The monomer–dimer gas on a two-dimensional net with coordination 4 and 5

The infinite net has sites A to E in each cell (r₁,r₂). The bonds are A–B, A–C, A–D, A–D(0,−1), A–E(−1,−1), B–C(1,0), B–D, B–E, B–E(0,−1), C–D, C–E(−1,0), D–E and their translates, where a bare letter means cell 0. Dimers cover bonds, no two sharing a site, with activity z = 1. Bound the pressure p = lim (ln Z)/N per site.

Bounds are rounded outwards (lower ones down, upper ones up). Gaps and percentages come from the printed numbers.

By Heilmann–Lieb the matching polynomial's roots are real, with squares x ≤ 4(5 − 1) = 16. So p is the mean of g(x) = ½ ln(1 + x), whose derivatives alternate in sign. By Godsil, ⟨xᵏ⟩ counts closed walks of length 2k on the tree of self-avoiding paths.

From A or E, the paths of 1, 2, … steps number 5, 19, 68, 232, 797, and the closed walks of 2, 4, … steps 5, 5² + 4×4 + 3 = 44, 5³ + 2×5×19 + 4×4² + 3² + 68 = 456, then 5108 and 59870.
From B or D, the paths of 1, 2, … steps number 5, 19, 66, 232, 797, and the closed walks of 2, 4, … steps 5, 5² + 4×4 + 3 = 44, 5³ + 2×5×19 + 4×4² + 3² + 66 = 454, then 5058 and 58990.
From C, the paths of 1, 2, … steps number 4, 16, 60, 208, 708, and the closed walks of 2, 4, … steps 4, 4² + 4×4 = 32, 4³ + 2×4×16 + 4×4² + 60 = 316, then 3444 and 39684.
With four rings of 3 bonds per cell, the mean first departs from that on the tree of all non-reversing paths at k = 3: 432 − 6×4/5 = 2136/5.

For k = 0, 1, …, the moments mₖ = ⟨xᵏ⟩ begin 1, 24/5, 208/5, 2136/5, 23776/5, 277404/5, 3338044/5, 8210596. The means of (16 − x)xᵏ begin 56/5, 176/5, 1192/5, 2080, 103012/5, 220084.

A Gauss, Radau or Lobatto rule replaces the spectrum by a few weighted nodes with the same moments up to order K, fixing none, one or both ends of x's range as nodes. The others are the roots of a polynomial that is orthogonal under the weight which vanishes at those ends. The rule integrates a Hermite interpolant of g, whose remainder has one sign, so rules with a node at 0 give lower bounds and the others upper bounds.
K = 1: Lobatto gives (7/10) g(0) + (3/10) g(16), so p ≥ 0.424.
   Gauss gives g(24/5), so p ≤ 0.879.
K = 2: Radau gives (29/65) g(0) + (36/65) g(26/3), so p ≥ 0.628.
   Radau gives (196/225) g(22/7) + (29/225) g(16) ≈ 0.619 + 0.183, so p ≤ 0.802.
K = 3: Lobatto gives (559/1490) g(0) + 0.56326 g(149/22) + (25/406) g(16) ≈ 0 + 0.5775 + 0.0872, so p ≥ 0.664.
   Gauss, from the roots of 58x² − 711x + 1000, gives 0.6474 g(1.621) + 0.3526 g(10.64) ≈ 0.312 + 0.433, so p ≤ 0.745.
K = 4: Radau, from the roots of 125x² − 1974x + 5983, gives 0.2854 g(0) + 0.46792 g(4.090) + 0.24663 g(11.70) ≈ 0 + 0.381 + 0.313, so p ≥ 0.694.
   Radau, from the roots of 559x² − 5822x + 6399, gives 0.5776 g(1.249) + 0.3921 g(9.166) + 0.03031 g(16) ≈ 0.234 + 0.455 + 0.043, so p ≤ 0.732.
K = 5: Lobatto, from the roots of 4266x² − 59722x + 152399, gives 0.25495 g(0) + 0.44056 g(3.357) + 0.28945 g(10.64) + 0.015037 g(16) ≈ 0 + 0.324 + 0.355 + 0.021, so p ≥ 0.700.
   Gauss, from the roots of 17078x³ − 330174x² + 1558801x − 1042728, gives 0.4671 g(0.7984) + 0.3498 g(6.200) + 0.1831 g(12.33) ≈ 0.1371 + 0.3453 + 0.2371, so p ≤ 0.720.
K = 6: Radau, from the roots of 86894x³ − 1985302x² + 12753445x − 19920968, gives 0.2094 g(0) + 0.37641 g(2.3066) + 0.27230 g(7.8025) + 0.14187 g(12.738) ≈ 0 + 0.22508 + 0.29613 + 0.18586, so p ≥ 0.7070.
   Radau, from the roots of 777086x³ − 13658086x² + 56706621x − 31814664, gives 0.4281 g(0.6629) + 0.3425 g(5.334) + 0.2220 g(11.58) + 0.007424 g(16) ≈ 0.1089 + 0.3161 + 0.2811 + 0.0105, so p ≤ 0.7166.

Gaps are relative to the last row's midpoint, p ≈ 0.711, and some odd K are skipped.
K | p ≥ | p ≤ | gap/p
6 | 0.7070 | 0.7166 | 1.4%
7 | 0.7085 | 0.7135 | 0.70%
8 | 0.7101 | 0.7128 | 0.38%
10 | 0.71099 | 0.71173 | 0.10%
12 | 0.71122 | 0.71145 | 0.032%
13 | 0.71126 | 0.71138 | 0.017%
These rules and 13 exact moments took 2 s. The Mayer series begins 12/5 − 52/5 + 356/5 − 2972/5 ≈ −531.2, with growing terms. At K = 8, knowing only x ≤ 32 gives p ≤ 0.7132, and having no ceiling p ≤ 0.7135, which multiply the gap by 1.1 and 1.3.

The covered share of the sites is ρ = ⟨zx/(1 + zx)⟩. Its derivatives in x alternate too, and the rules without the top node are Padé approximants. These are the first few.
ρ ≤ 24z/(5 + 24z) ≤ 0.8276
ρ ≥ 72z/(15 + 130z) ≥ 0.4965
ρ ≤ (1392z + 5000z²)/(290 + 3555z + 5000z²) ≤ 0.7227
ρ ≥ (3000z + 21376z²)/(625 + 9870z + 29915z²) ≥ 0.6032
ρ ≤ (409872z + 4371952z² + 5213640z³)/(85390 + 1650870z + 7794005z² + 5213640z³) ≤ 0.6780
K = 13 gives 0.65130 ≤ ρ ≤ 0.65217. The Bethe approximation, which ignores rings, gives p ≈ 0.7137, and that lies 0.33% of p above the upper bound.